Thermal correlation of the spin-½ XXZ model on the edge-decorated honeycomb lattice at T = 16

The infinite edge-decorated honeycomb lattice has sites A to E in each cell (x,y). The bonds are A–B, A–C, A–E(0,−1), B–D(−1,0), C–D, D–E and their translates, where a bare letter means cell 0. Each site has Pauli matrices X, Y, Z, and H is the sum of XᵢXⱼ + YᵢYⱼ + 4 ZᵢZⱼ over bonds. Bound ⟨Z₁Z₂⟩, where spin 1 is on A and spin 2 is on B, in any equilibrium state at temperature T = 16 that has all of H's symmetries.

Bounds are rounded outwards (lower ones down, upper ones up), unless marked "about". Gaps come from the printed numbers.

In equilibrium no local operator a can lower the free energy, which gives the energy–entropy balance ⟨a†[H,a]⟩/T ≥ ⟨a†a⟩ ln(⟨a†a⟩/⟨aa†⟩). The right side is convex, and so at least its tangent (1 + t)⟨a†a⟩ − c⟨aa†⟩ whenever c ≥ eᵗ.

Number the nearby sites 3 = C, 4 = E(0,−1), 5 = D(−1,0). Then [H, X₁] = −2iZ₁Y₂ + 8iY₁Z₂ − 2iZ₁Y₃ + 8iY₁Z₃ − 2iZ₁Y₄ + 8iY₁Z₄ and [H, Z₁] = −2iY₁X₂ + 2iX₁Y₂ − 2iY₁X₃ + 2iX₁Y₃ − 2iY₁X₄ + 2iX₁Y₄, and so on. Symmetry, with complex conjugation, reduces the averages needed below to m₁ = ⟨Z₁Z₂⟩, m₂ = ⟨X₁X₂⟩, m₃ = ⟨Z₁Z₅⟩, m₄ = ⟨X₁X₅⟩, m₅ = ⟨Z₂Z₃⟩ and m₆ = ⟨X₂X₃⟩. Each inequality is scaled to whole numbers.

For a lower bound:
a = X₂ + iZ₁Y₂ has ⟨a†a⟩ = 2 − 2m₁, ⟨aa†⟩ = 2 + 2m₁ and ⟨a†[H,a]⟩ = 16 − 32m₁ − 20m₂ + 16m₃, and with t = 1, c = 11/4 gives 10 + 30m₁ − 5m₂ + 4m₃ ≥ 0.
a = X₂ − X₁ − iY₁Z₂ + iZ₁Y₂ has ⟨a†a⟩ = 4 − 4m₁ − 8m₂, ⟨aa†⟩ = 4 + 4m₁ and ⟨a†[H,a]⟩ = 40 − 88m₁ − 104m₂ + 16m₃ + 8m₄ + 32m₅ + 16m₆, and with t = 3/2, c = 9/2 gives 21 + 45m₁ + 27m₂ + 2m₃ + m₄ + 4m₅ + 2m₆ ≥ 0.
Added with weights 6, 1, these make 81 + 225m₁ − 3m₂ + 26m₃ + m₄ + 4m₅ + 2m₆ ≥ 0. As no m exceeds 1 in size, m₁ ≥ −13/25, about −0.520.

For an upper bound:
a = X₁X₂ + Y₁Y₂ has ⟨a†a⟩ = 2 − 2m₁, ⟨aa†⟩ = 2 − 2m₁ and ⟨a†[H,a]⟩ = −48m₁ − 12m₂ + 16m₃ + 32m₅, and with t = 0, c = 1 gives −12m₁ − 3m₂ + 4m₃ + 8m₅ ≥ 0.
a = X₂ + X₁ − iY₁Z₂ − iZ₁Y₂ has ⟨a†a⟩ = 4 + 4m₁, ⟨aa†⟩ = 4 − 4m₁ + 8m₂ and ⟨a†[H,a]⟩ = −24 − 72m₁ − 24m₂ − 16m₃ − 32m₅, and with t = −1/8, c = 23/26 gives −38 − 300m₁ + 145m₂ − 26m₃ − 52m₅ ≥ 0.
a = X₂ − X₁ + iY₁Z₂ − iZ₁Y₂ has ⟨a†a⟩ = 4 + 4m₁, ⟨aa†⟩ = 4 − 4m₁ − 8m₂ and ⟨a†[H,a]⟩ = −40 − 88m₁ − 24m₂ − 16m₃ − 32m₅, and with t = −1/4, c = 11/14 gives −33 − 163m₁ − 109m₂ − 14m₃ − 28m₅ ≥ 0.
Added with weights 10, 1, 1, these make −71 − 583m₁ + 6m₂ ≥ 0. As no m exceeds 1 in size, m₁ ≤ −65/583, about −0.111.

Imposing this for every a on k connected sites, at 12 equally spaced t up to ±1.1, with stationarity and positive density matrices on k + 1 sites, is a semidefinite program. Gaps are relative to the size of a 14-site cluster's uncertified −0.25.
k | shapes of k sites | unknown averages | m₁ ≥ | m₁ ≤ | gap | time
1 | 2 | 2 | −1.000 | 0.114 | 446% | 0.1 s
2 | 1 | 6 | −0.472 | −0.123 | 140% | 0.1 s
3 | 2 | 24 | −0.320 | −0.183 | 55% | 1 s
4 | 2 | 106 | −0.289 | −0.211 | 31% | 23 s

At k = 4, the range is [−0.962, 1.000] without the balance inequalities, [−0.962, −0.211] with only the negative t, [−0.290, −0.155] with only the positive t, and [−0.295, −0.209] with four t up to ±0.9. Leaving out stationarity gives [−0.290, −0.209]. At other temperatures, with the t spaced to suit, it is [−0.064, −0.061] at T = 64, [−0.132, −0.118] at T = 32, [−0.662, −0.313] at T = 8 and [−0.933, −0.366] at T = 4.